An electron in a disc with a magnetic field: hypervirial bounds

In effective atomic units, H = ½(−i∇ + A)² acts in the 2D continuum region r < 1.5, with ψ = 0 at r = 1.5. The vector potential A_φ = 2r describes a uniform field B = 4. States go as e^(imφ). Use moments of the density to locate E, the lowest level with m = −1, and its force on the wall at r = R = 1.5, meaning −∂E/∂R at fixed potential. Levels are counted within that sector.

Bounds, including intermediate ones, are rounded outwards (lower ones down, upper ones up), and the e at which the search starts is rounded down. Gaps come from the printed numbers.

Here ½(m/r + A_φ)² = 0.5/r² − 2 + 2r². With r = 1.5x and e = 4.5E, u = √r × (radial function) obeys −u″ + Qu = eu, where Q = (3/4)/x² − 9 + (81/4)x². Let ∫u² dx = 1 and w = u′(1)². For g(0) = 0, the commutator with g∂ + ∂g gives ⟨Dg⟩ = g(1)w, where Dg = ½g‴ + 2(e − Q)g′ − Q′g. So
  g = x: w = 2e + 18 − 81⟨x²⟩
  g = x²: w = 4e⟨x⟩ − (3/2)⟨1/x⟩ + 36⟨x⟩ − (243/2)⟨x³⟩
  g = x³: w = 6e⟨x²⟩ + 54⟨x²⟩ − 162⟨x⁴⟩
  g = x⁴: w = 8e⟨x³⟩ + (15/2)⟨x⟩ + 72⟨x³⟩ − (405/2)⟨x⁵⟩
  g = x⁵: w = 10e⟨x⁴⟩ + 24⟨x²⟩ + 90⟨x⁴⟩ − 243⟨x⁶⟩
  g = x⁶: w = 12e⟨x⁵⟩ + (105/2)⟨x³⟩ + 108⟨x⁵⟩ − (567/2)⟨x⁷⟩
  g = x⁷: w = 14e⟨x⁶⟩ + 96⟨x⁴⟩ + 126⟨x⁶⟩ − 324⟨x⁸⟩
If Dg > 0 inside and g(1) ≤ 0, the two sides have opposite signs, so no level has that e. Dg is linear in e, so checking two energies excludes all between. The windows below are placed knowing the levels, from local-energy bounds.

Since −2 + 2r² ≥ −2, and the lowest level without it is at least 3.262, E ≥ 1.262. The search therefore starts at e = 5.

g = x − 23x³ + 54x⁴ − 46x⁵ + 14x⁶ has g(1) = 0 and
  x·Dg = e(2x − 138x³ + 432x⁴ − 460x⁵ + 168x⁶) + 18x + 405x² − 2427x³ + 4623x⁴ − 414x⁵ − 9423x⁶ + 11178x⁷ − 3969x⁸.
At e = 5 that is 28x + 405x² − 3117x³ + 6783x⁴ − 2714x⁵ − 8583x⁶ + 11178x⁷ − 3969x⁸, which stays above 3.7x on 0 < x < 1, coming closest near x = 0.80.
At e = 7 that is 32x + 405x² − 3393x³ + 7647x⁴ − 3634x⁵ − 8247x⁶ + 11178x⁷ − 3969x⁸, which stays above 0.68x on 0 < x < 1, coming closest near x = 0.47.
This excludes 5 ≤ e ≤ 7.

g = x − x² + 14x³ − 84x⁴ + 161x⁵ − 129x⁶ + 38x⁷ has g(1) = 0 and
  x·Dg = e(2x − 4x² + 84x³ − 672x⁴ + 1610x⁵ − 1548x⁶ + 532x⁷) + 3/2 + 18x − 666x² + 4539x³ − 12699x⁴ + 15870x⁵ + 3078x⁶ − 34335x⁷ + (73143/2)x⁸ − 12312x⁹.
At e = 7 that is 3/2 + 32x − 694x² + 5127x³ − 17403x⁴ + 27140x⁵ − 7758x⁶ − 30611x⁷ + (73143/2)x⁸ − 12312x⁹, which stays above 1 on 0 < x < 1, coming closest near x = 0.16.
At e = 10 that is 3/2 + 38x − 706x² + 5379x³ − 19419x⁴ + 31970x⁵ − 12402x⁶ − 29015x⁷ + (73143/2)x⁸ − 12312x⁹, which stays above 0.092 on 0 < x < 1, coming closest near x = 0.49.
This excludes 7 ≤ e ≤ 10.

g = x − x² − 164x³ + 767x⁴ − 1302x⁵ + 957x⁶ − 258x⁷ has g(1) = 0 and
  x·Dg = e(2x − 4x² − 984x³ + 6136x⁴ − 13020x⁵ + 11484x⁶ − 3612x⁷) + 3/2 + 18x + (11433/2)x² − 40185x³ + 105588x⁴ − 115380x⁵ − (103923/2)x⁶ + 283878x⁷ − (542619/2)x⁸ + 83592x⁹.
At e = 23 that is 3/2 + 64x + (11249/2)x² − 62817x³ + 246716x⁴ − 414840x⁵ + (424341/2)x⁶ + 200802x⁷ − (542619/2)x⁸ + 83592x⁹, which stays above 1.4 on 0 < x < 1, coming closest near x = 0.
At e = 25 that is 3/2 + 68x + (11233/2)x² − 64785x³ + 258988x⁴ − 440880x⁵ + (470277/2)x⁶ + 193578x⁷ − (542619/2)x⁸ + 83592x⁹, which stays above 1.4 on 0 < x < 1, coming closest near x = 0.
This excludes 23 ≤ e ≤ 25.

Local-energy bounds show that the lowest level is the only one between e = 10 and 23, with the next Δ ≈ 35.0 higher. For each degree of g, linear programs extend chains of excluded windows inwards from those two values until the steps become small, each aimed part of the way to the known level and checked exactly. On what is left, any g with g(1) = 1 puts w between the extremes of Dg.
degree | new windows | e ≥ | e ≤ | gap/Δ | w ≥ | w ≤ | seconds
4 | 0 | 10 | 23 | 0.37 | 0 | 38 | 0.06
6 | 0 | 10 | 23 | 0.37 | 14 | 38 | 0.08
8 | 11 | 11.5 | 13.1 | 0.046 | 17.2 | 19.7 | 0.3
10 | 11 | 11.96 | 12.11 | 0.0043 | 17.98 | 18.21 | 0.3
12 | 14 | 12.0417 | 12.0504 | 2.5e-4 | 18.107 | 18.122 | 0.5
14 | 8 | 12.0443 | 12.0491 | 1.4e-4 | 18.1120 | 18.1195 | 0.5
16 | 13 | 12.0457 | 12.0486 | 8.3e-5 | 18.1142 | 18.1187 | 0.8
The best of these give 2.67682 ≤ E ≤ 2.67747, and the force w/(2R³) = w/6.75 lies between 2.68358 and 2.68426.

The eigenfunction has e ≈ 12.05, ⟨x⟩ ≈ 0.5178 and ⟨x²⟩ ≈ 0.2960 (uncertified), so the first relation reads w ≈ 24.10 + 18.00 − 23.98 ≈ 18.1.